Hydrogen in a hard sphere with a cubic field

In atomic units and without spin, H = ½p² − 1/r + 20(x⁴ + y⁴ + z⁴ − 3x²y² − 3y²z² − 3z²x²) in the continuum ball r < 1, with ψ = 0 at its wall. Enclose E, the lowest level with L_z ≡ 2 mod 4, odd parity in y and even parity in z. Levels are counted within that sector.

Bounds are rounded outwards (lower ones and floors down, upper ones up). Gaps come from the printed numbers.

Split off U = 20(x⁴ + y⁴ + z⁴ − 3x²y² − 3y²z² − 3z²x²), which is at least −40/3 in the ball. The rest separates, and local energies bound its first levels:
level | orbital (m) | at least | with U = −40/3
1 | 3d (2) | 14.96 | 1.62
2 | 5g (2) | 32.03 | 18.69
3 | 4d (2) | 39.31 | 25.97
4 | 7i (2) | 53.91 | 40.57

Try f = r²(1 − r)Y(2, 2), where Y(ℓ, m) are normalized spherical harmonics with Condon–Shortley signs, taken real and going as sin mφ.
  (x⁴ + y⁴ + z⁴ − 3x²y² − 3y²z² − 3z²x²)Y(2, 2) = r⁴[−(4/21)Y(2, 2) − (20√3/231)Y(4, 2) + (5√10010/2002)Y(6, 6) + (5√182/462)Y(6, 2)], and ⟨r⁴⟩ = 42/143.
With ⟨½p²⟩ = 18 and ⟨1/r⟩ = 3/2, E ≤ 18 − 1.5 − 160/143 ≤ 15.39, and the variance is 126.6. Temple's bound E ≥ ⟨H⟩ − variance/(ρ − ⟨H⟩) needs a floor ρ under level 2 but above ⟨H⟩, and 18.69 is one.

To raise it, replace U by sU − (40/3)(1 − s), so that every level rises with s. A floor ρ for one level then stays valid at larger s. There, each negative root of (H − ρ)v = μ(H − ρ)²v in a basis gives a floor ρ + 1/μ for one of the levels below (Lehmann). With 100 polynomials, and each s chosen beforehand from their Ritz values:
s | floor used | new floors, from level 1 | seconds, given the matrices
1 | 40.57 for level 4 | 14.01, 30.51, 38.41 | 0.006
With ρ = 30.51 as the floor for level 2, the single function f gives about 15.381 − 126.6/15.13, so E ≥ 7.0. Two orthogonal functions, each normalized, do better:
function | row of H | row of H² | coefficient
r²(1 − r)Y(2, 2) | 15.381, 6.181 | 363.188, 741.330 | 50
r²(1 − r)(r − 7/10)Y(2, 2) | 6.181, 45.269 | 741.330, 3688.639 | −11
That mixture has ⟨H⟩ ≈ 37130.949/2621 ≈ 14.167, ⟨H²⟩ ≈ 538832.319/2621 ≈ 205.583 and variance 4.88, so 13.86 ≤ E ≤ 14.17.

Lehmann's lower bound is Temple's for the best mixture. Here it and Ritz's upper bound use polynomials in r, x, y and z that vanish at the wall, and Δ ≈ 16.5 is the distance to level 2.
degree | functions | Lehmann from 18.69 | Lehmann from 30.51 | Ritz | gap/Δ | seconds, given the matrices
3 | 1 | −23 | 7.0 | 15.4 | 0.51 | 0.003
4 | 2 | 13.0 | 13.86 | 14.16 | 0.018 | 0.004
5 | 4 | 13.31 | 13.88 | 14.10 | 0.013 | 0.005
6 | 6 | 13.51 | 13.92 | 14.09 | 0.010 | 0.005
7 | 10 | 13.69 | 13.953 | 14.034 | 0.0049 | 0.005
9 | 20 | 14.0139 | 14.0180 | 14.0191 | 6.7e-5 | 0.004
11 | 35 | 14.0177 | 14.01863 | 14.01895 | 1.9e-5 | 0.006
13 | 56 | 14.0189162 | 14.0189219 | 14.0189241 | 1.3e-7 | 0.008

The best function has ⟨x⁴ + y⁴ + z⁴ − 3x²y² − 3y²z² − 3z²x²⟩ ≈ −0.0533 (f has −0.0559), and its largest weights are 0.99632 on Y(2, 2), 0.00218 on Y(4, 2), 0.00105 on Y(6, 6), 4.4e-4 on Y(6, 2) and 3.5e-6 on Y(8, 6) (uncertified).

Scaling the applied field:
factor | steps in s | level 2's floor before | after | lower | upper
0.1 | 0 | 30.69 | 30.69 | 14.8829 | 14.8830
0.3 | 1 | 28.03 | 31.60 | 14.7071 | 14.7072
0.7 | 1 | 22.69 | 29.34 | 14.3280 | 14.3281
1 | 1 | 18.69 | 30.51 | 14.0189 | 14.0190
1.3 | 2 | 14.69 | 30.01 | 13.6879 | 13.6880